Interstitial ordering on the tetragonal lattice of chains, with V₁, V₂, W₁ and W₂

The infinite tetragonal lattice of chains consists of the integer points (x, y, z), with metric R² = 3x² + 3y² + z². Each site has an occupation n = 0 or 1, and H = Σ V nᵢnⱼ + Σ W nᵢnⱼnₖ, counting each pair once, with couplings labelled by symmetry class. The particles model guest atoms in the parallel tunnels of a framework, ignoring any lower symmetry of the host. W₁ acts on every image of the straight row (0,0,0), (0,0,1), (0,0,2) (1 per site). W₂ acts on every image of the right triangle (0,0,0), (1,0,0), (0,0,1) (8 per site).

class | R² | example | pairs per site
1 | 1 | (0,0,0) to (0,0,1) | 1
2 | 3 | (0,0,0) to (1,0,0) | 2

Bound the least energy per site E₀ at each filling θ from 0 to 1, for (V₁, V₂, W₁, W₂) = (−8, −3, −1, 1), (20, 18, 8, 11), (8, 1, −1, 1), (3, −1, 1, 1) and (4, 2, 1, −1).

With spatial averages θ = ⟨n⟩, P = ⟨nᵢnⱼ⟩ and T = ⟨nᵢnⱼnₖ⟩, the energy per site is E = V₁P₁ + 2V₂P₂ + W₁T₁ + 8W₂T₂. An inequality that holds in every state of a small cluster can be averaged over all the cluster's symmetry images. That makes it a linear constraint on these moments in any configuration, periodic or not. Below, a, b, c, … are the values on a cluster's sites, in order, and brackets give the classes of their pairs. Coexisting domains of two structures attain the chord between their points (θ, E). Kanamori's method proves a chord to be E₀ by writing E minus the chord as a sum of nonnegative terms.

For (−8, −3, −1, 1), E = −8P₁ − 6P₂ − T₁ + 8T₂. A search of periodic cells suggests these structures, with moments (θ, P₁, P₂, T₁, T₂):
I: the empty lattice; (0, 0, 0, 0, 0); E = 0
II: particles only where x + y ≡ 0 mod 2 (2-site cell); (1/2, 1/2, 0, 1/2, 0); E = −9/2
III: the full lattice; (1, 1, 1, 1, 1); E = −7

On the right triangle a (0,0,0), b (1,0,0), c (0,0,1) [ab in class 2; abc in T₂], L₁ = ⟨ab(1−c)⟩ = P₂ − T₂ ≥ 0.
On the straight row a (0,0,0), b (0,0,1), c (0,0,2) [ab, bc in class 1; abc in T₁], ⟨ab(1−c) + bc(1−a)⟩ = 2P₁ − 2T₁, so L₂ = P₁ − T₁ ≥ 0.
On (0,0,0), (1,0,0), (0,0,1) [ac in class 1; ab in 2; abc in T₂], L₃ = ⟨a(1−b)(1−c)⟩ = θ − P₁ − P₂ + T₂ ≥ 0.
Chord I–II is exact, as E + 9θ = L₁ + L₂ + 9L₃ + 2P₂ ≥ 0.
On (0,0,0), (1,0,0) [in class 2], L₄ = ⟨(1−a)(1−b)⟩ = 1 − 2θ + P₂ ≥ 0.
Chord II–III is exact, as E − (−5θ − 2) = L₁ + L₂ + 9L₃ + 2L₄ ≥ 0.

So at chemical potential μ the ground state has θ = 1/2 for −9 < μ < −5. A linear program at fixed θ also bounds E₀, starting from the range that the one-site moment leaves each term alone (Fréchet's inequalities). The table gives its bound at the θ of II as larger clusters are admitted, and the gap there, relative to the 15/8 by which II beats a random arrangement with the same θ, which has E = −21/8.

θ | 1/2 | gap
each term alone (Fréchet) | −15/2 | 160%
plus L on ≤ 3 sites | −9/2 | 0

For (20, 18, 8, 11), E = 20P₁ + 36P₂ + 8T₁ + 88T₂. The candidates are:
I: θ = 0, E = 0
IV: particles only where x + y + z ≡ 0 mod 2 (2-site cell); (1/2, 0, 0, 0, 0); E = 0
V: vacancies only where x + y − z ≡ 0 mod 3 (3-site cell); (2/3, 1/3, 1/3, 0, 1/6); E = 100/3
VI: vacancies only where 2x + 2y + z ≡ 0 mod 4 (4-site cell); (3/4, 1/2, 1/2, 1/4, 1/4); E = 52
III: θ = 1, E = 152

Chord I–IV is exact, as E = 20P₁ + 36P₂ + 8T₁ + 88T₂ ≥ 0.
On (0,0,0), (0,0,1) [in class 1], L₅ = ⟨(1−a)(1−b)⟩ = 1 − 2θ + P₁ ≥ 0.
On the rectangle a (0,0,0), b (1,0,0), c (0,0,1), d (1,0,1), add these lines, whose means follow the arrows:
  −(a + b + c + d) → −4θ
  abc + abd + acd + bcd → 4T₂
Over 2⁴ states the least sum is −2, so L₆ = 1 − 2θ + 2T₂ ≥ 0.
Chord IV–V is exact, as E − (200θ − 100) = 36L₄ + 20L₅ + 44L₆ + 8T₁ ≥ 0.
On the sites of L₂, L₇ = ⟨b(1−a)(1−c)⟩ = θ − 2P₁ + T₁ ≥ 0.
Chord V–VI is exact, as E − (224θ − 116) = 36L₄ + 36L₅ + 44L₆ + 8L₇ ≥ 0.
Chord VI–III is exact, as E − (400θ − 248) = 88L₃ + 124L₄ + 124L₅ + 8L₇ ≥ 0.
So θ = 1/2 for 0 < μ < 200, θ = 2/3 for 200 < μ < 224 and θ = 3/4 for 224 < μ < 400.

For (8, 1, −1, 1), E = 8P₁ + 2P₂ − T₁ + 8T₂. The candidates are:
I: θ = 0, E = 0
IV: θ = 1/2, E = 0
VII: vacancies only at (0,0,0), with periods (0,0,2), (1,1,0), (1,−1,0) (4-site cell); (3/4, 1/2, 1/2, 1/2, 1/4); E = 13/2
III: θ = 1, E = 17

Chord I–IV is exact, as E = L₂ + 7P₁ + 2P₂ + 8T₂ ≥ 0.
Chord IV–VII is exact, as E − (26θ − 13) = L₂ + 2L₄ + 7L₅ + 4L₆ ≥ 0.
Chord VII–III is exact, as E − (42θ − 25) = L₂ + 8L₃ + 10L₄ + 15L₅ ≥ 0.
So θ = 1/2 for 0 < μ < 26 and θ = 3/4 for 26 < μ < 42. At θ = 1/2 the linear program's bound, with Fréchet's inequalities always kept, drops from 0 to −1/2 without L₂. No other single L matters there.

For (3, −1, 1, 1), E = 3P₁ − 2P₂ + T₁ + 8T₂. The candidates are:
I: θ = 0, E = 0
VIII: particles only where z ≡ 0 mod 2 (2-site cell); (1/2, 0, 1/2, 0, 0); E = −1
VI: θ = 3/4, E = 11/4
III: θ = 1, E = 10

Chord I–VIII is exact, as E + 2θ = 2L₃ + 5P₁ + T₁ + 6T₂ ≥ 0.
On a (0,0,−1), b (0,0,0), c (1,0,0), d (0,0,1) [ab, bd in 1; bc in 2; abc, bcd in T₂; abd in T₁], L₈ = ⟨abcd + b(1−a)(1−c)(1−d)⟩ = θ − 2P₁ − P₂ + T₁ + 2T₂ ≥ 0.
Chord VIII–VI is exact, as E − (15θ − 17/2) = L₃ + 6L₅ + (5/2)L₆ + L₈ ≥ 0.
Chord VI–III is exact, as E − (29θ − 19) = 8L₃ + 6L₄ + 13L₅ + L₇ ≥ 0.
So θ = 1/2 for −2 < μ < 15 and θ = 3/4 for 15 < μ < 29.

For (4, 2, 1, −1), E = 4P₁ + 4P₂ + T₁ − 8T₂. The candidates are:
I: θ = 0, E = 0
IV: θ = 1/2, E = 0
III: θ = 1, E = 1

On a (0,0,−1), b (0,0,0), c (1,0,0), d (0,0,1) [bc in class 2; abc, bcd in T₂; abd in T₁], L₉ = ⟨abd(1−c) + bc(1−a)(1−d)⟩ = P₂ + T₁ − 2T₂ ≥ 0.
Chord I–IV is exact, as E = 3L₂ + 4L₉ + P₁ ≥ 0.
Chord IV–III is exact, as E − (2θ − 1) = 3L₂ + L₅ + 4L₉ ≥ 0.
So θ = 1/2 for 0 < μ < 2. At θ = 1/2 the linear program's bound drops from 0 to −3/2 without L₂ and −2 without L₉. No other single L matters there.

The searches whose results were kept took 0.6 s.